Building a superpotential for a harmonic trap with a soft Coulomb centre in two dimensions, one function at a time

In the continuum in two dimensions, H = −½∇² + V(r) (ħ = 1, unit mass), with V(r) = r²/2 − 20/√(1 + r²). Bound the lowest level E with m = 0 and with |m| = 1 by factorizing H. Errors are relative to the kinetic energy.

Bounds are rounded outwards (lower ones down, upper ones up). Errors come from the printed numbers, unless stated otherwise.

For m = 0 and any φ(r), let A = d/dr − 1/(2r) + φ. On reduced radial functions H = ½A†A + L, where L = V + ½(φ′ + φ/r − φ²), so E ≥ inf L (Barta), as A†A ≥ 0. If the solution of Au = 0 has a finite norm and energy, it gives the upper bound ⟨L⟩. Maximizing inf L is a convex problem. Of 33 candidate terms, each step adds the one that does best and can be rounded and proved in interval arithmetic, with near ties going to the shorter formula. A few of the others, picked by rank, are compared with it, using unrounded and uncertified optima. The tables give each step's bounds, L at a few radii, and the time to round and prove the lower bound. Errors are measured from the middle of the node count's interval.

1. Alone, r/(4 + r²) leaves an error of 3.1%. Using r e^(−0.25r²) instead would make it about the same, and using r e^(−0.5r) instead would make it 4.2 times as large. With φ = 15.72r/(4 + r²), L = 0.5r² − 20/√(1 + r²) + 15.72/(4 + r²) − 139.2792r²/(4 + r²)² ≥ −16.073, tightest at r ≈ 0 and 0.95. Here u = √r (4 + r²)^(−7.86).
2. Adding r e^(−4r²) removes 85% of the error. That gain would be 94% as large with r/√(0.25 + r²), 58% with a constant and under 1% with 1/r. With φ = 15.54r/(4 + r²) + 0.092r e^(−4r²), L = 0.5r² − 20/√(1 + r²) + 15.54/(4 + r²) − 136.2858r²/(4 + r²)² + 0.092e^(−4r²) − 0.368r²e^(−4r²) − 1.42968r²e^(−4r²)/(4 + r²) − 0.004232r²e^(−8r²) ≥ −16.0264, tightest at r ≈ 0.31 and 0.77. Here u = √r (4 + r²)^(−7.77) exp(0.0115e^(−4r²)).
3. Adding r e^(−0.25r²) removes 45% of the error. That gain would be 60% as large with r/√(0.25 + r²), under 1% with √(2 + r) and under 1% with a constant. With φ = 23r/(4 + r²) + 0.1r e^(−4r²) − 1.8625r e^(−0.25r²), φ′ = −23(2 + r)(r − 2)/(4 + r²)² + 0.1(1 − 8r²)e^(−4r²) + 0.93125(r² − 2)e^(−0.25r²) and L ≥ −16.0228, tightest at r ≈ 0.37 and 0.93.
4. Adding r removes 66% of the error. That gain would be 97% as large with r/√(4 + r²). With φ = 32r/(4 + r²) + 0.066r e^(−4r²) − 3.8r e^(−0.25r²) − 0.2833r, φ′ = −32(2 + r)(r − 2)/(4 + r²)² + 0.066(1 − 8r²)e^(−4r²) + 1.9(r² − 2)e^(−0.25r²) − 0.2833 and L ≥ −16.0199, tightest at r ≈ 0.33 and 0.85.
5. Adding r/(0.25 + r²) removes 35% of the error. That gain would be 96% as large with r/√(0.25 + r²). With φ = 32r/(4 + r²) + 0.09r e^(−4r²) − 3.787r e^(−0.25r²) − 0.2856r − 0.00919r/(0.25 + r²), φ′ = −32(2 + r)(r − 2)/(4 + r²)² + 0.09(1 − 8r²)e^(−4r²) + 1.8935(r² − 2)e^(−0.25r²) − 0.2856 + 0.03676(1 + 2r)(2r − 1)/(1 + 4r²)² and L ≥ −16.01937, tightest at r ≈ 0, 0.43 and 0.86.

A validated node count gives −16.0183884 < E < −16.0183883, with a kinetic energy near 1.74.
step | lower | error | upper | error | L(0.04) | L(0.21) | L(0.44) | L(0.74) | L(1) | time
1 | −16.073 | 3.1% | −16.01814 | 0.014% | −16.069 | −16.039 | −15.994 | −16.034 | −16.069 | 30 ms
2 | −16.0264 | 0.46% | −16.01793 | 0.026% | −16.0231 | −16.0256 | −16.0252 | −16.0261 | −15.9959 | 70 ms
3 | −16.0228 | 0.25% | −16.018352 | 0.0021% | −16.0128 | −16.0189 | −16.0221 | −16.0183 | −16.0209 | 0.1 s
4 | −16.0199 | 0.087% | u ∉ L² | – | −16.0174 | −16.0191 | −16.0193 | −16.0191 | −16.0166 | 0.2 s
5 | −16.01937 | 0.056% | u ∉ L² | – | −16.01929 | −16.01860 | −16.01936 | −16.01876 | −16.01697 | 0.3 s

Refitting without one term multiplies the final unrounded error by 8.9 (r/(4 + r²)), 3.8 (r e^(−4r²)), 5.2 (r e^(−0.25r²)), 3.3 (r) and 1.6 (r/(0.25 + r²)). At step 4 the dual optimum (uncertified), the lowest-energy distribution that these terms can't rule out, puts probabilities 0.6944, 0.3043 and 0.0013 at r ≈ 0.325, 0.832 and 2.29. Its ⟨r⟩ ≈ 0.482 and ⟨V⟩ ≈ −17.8 compare with the true 0.473 and −17.8.

For |m| = 1, L = V + ½(φ′ + 3φ/r − φ²).

1. Alone, r/(4 + r²) leaves an error of 2.9%. Using r e^(−0.25r²) instead would make it 1.5 times as large, and using r/√(1 + r²) instead would make it 2.3 times as large. With φ = 14.67r/(4 + r²), L = 0.5r² − 20/√(1 + r²) + 29.34/(4 + r²) − 122.27445r²/(4 + r²)² ≥ −12.67, tightest at r ≈ 0 and 1.1. Here u = r^(3/2) (4 + r²)^(−7.335).
2. Adding r e^(−4r²) removes 56% of the error. That gain would be 94% as large with √r. With φ = 14.4r/(4 + r²) + 0.1r e^(−4r²), L = 0.5r² − 20/√(1 + r²) + 28.8/(4 + r²) − 118.08r²/(4 + r²)² + 0.2e^(−4r²) − 0.4r²e^(−4r²) − 1.44r²e^(−4r²)/(4 + r²) − 0.005r²e^(−8r²) ≥ −12.622, tightest at r ≈ 0.88. Here u = r^(3/2) (4 + r²)^(−7.2) exp(0.0125e^(−4r²)).
3. Adding r e^(−0.25r²) removes 81% of the error. That gain would be 62% as large with r. With φ = 24.6r/(4 + r²) + 0.12r e^(−4r²) − 2.54r e^(−0.25r²), φ′ = −24.6(2 + r)(r − 2)/(4 + r²)² + 0.12(1 − 8r²)e^(−4r²) + 1.27(r² − 2)e^(−0.25r²) and L ≥ −12.5912, tightest at r ≈ 0.50 and 1.2.

A validated node count gives −12.5840778 < E < −12.5840777, with a kinetic energy near 3.00.
step | lower | error | upper | error | L(0.2) | L(0.46) | L(0.74) | L(1.1) | L(2) | time
1 | −12.67 | 2.9% | −12.5817 | 0.079% | −12.629 | −12.556 | −12.589 | −12.668 | −10.919 | 30 ms
2 | −12.622 | 1.3% | −12.5794 | 0.16% | −12.608 | −12.616 | −12.618 | −12.589 | −10.724 | 80 ms
3 | −12.5912 | 0.24% | −12.584064 | 0.00046% | −12.5602 | −12.5906 | −12.5824 | −12.5897 | −12.430 | 0.1 s

At step 3 the dual optimum (uncertified), the lowest-energy distribution that these terms can't rule out, puts probabilities 0.61 and 0.39 at r ≈ 0.511 and 1.17. Its ⟨r⟩ ≈ 0.768 and ⟨V⟩ ≈ −15.6 compare with the true 0.765 and −15.6.

These factorizations alone put the excitation energy between 3.4271 and 3.4354.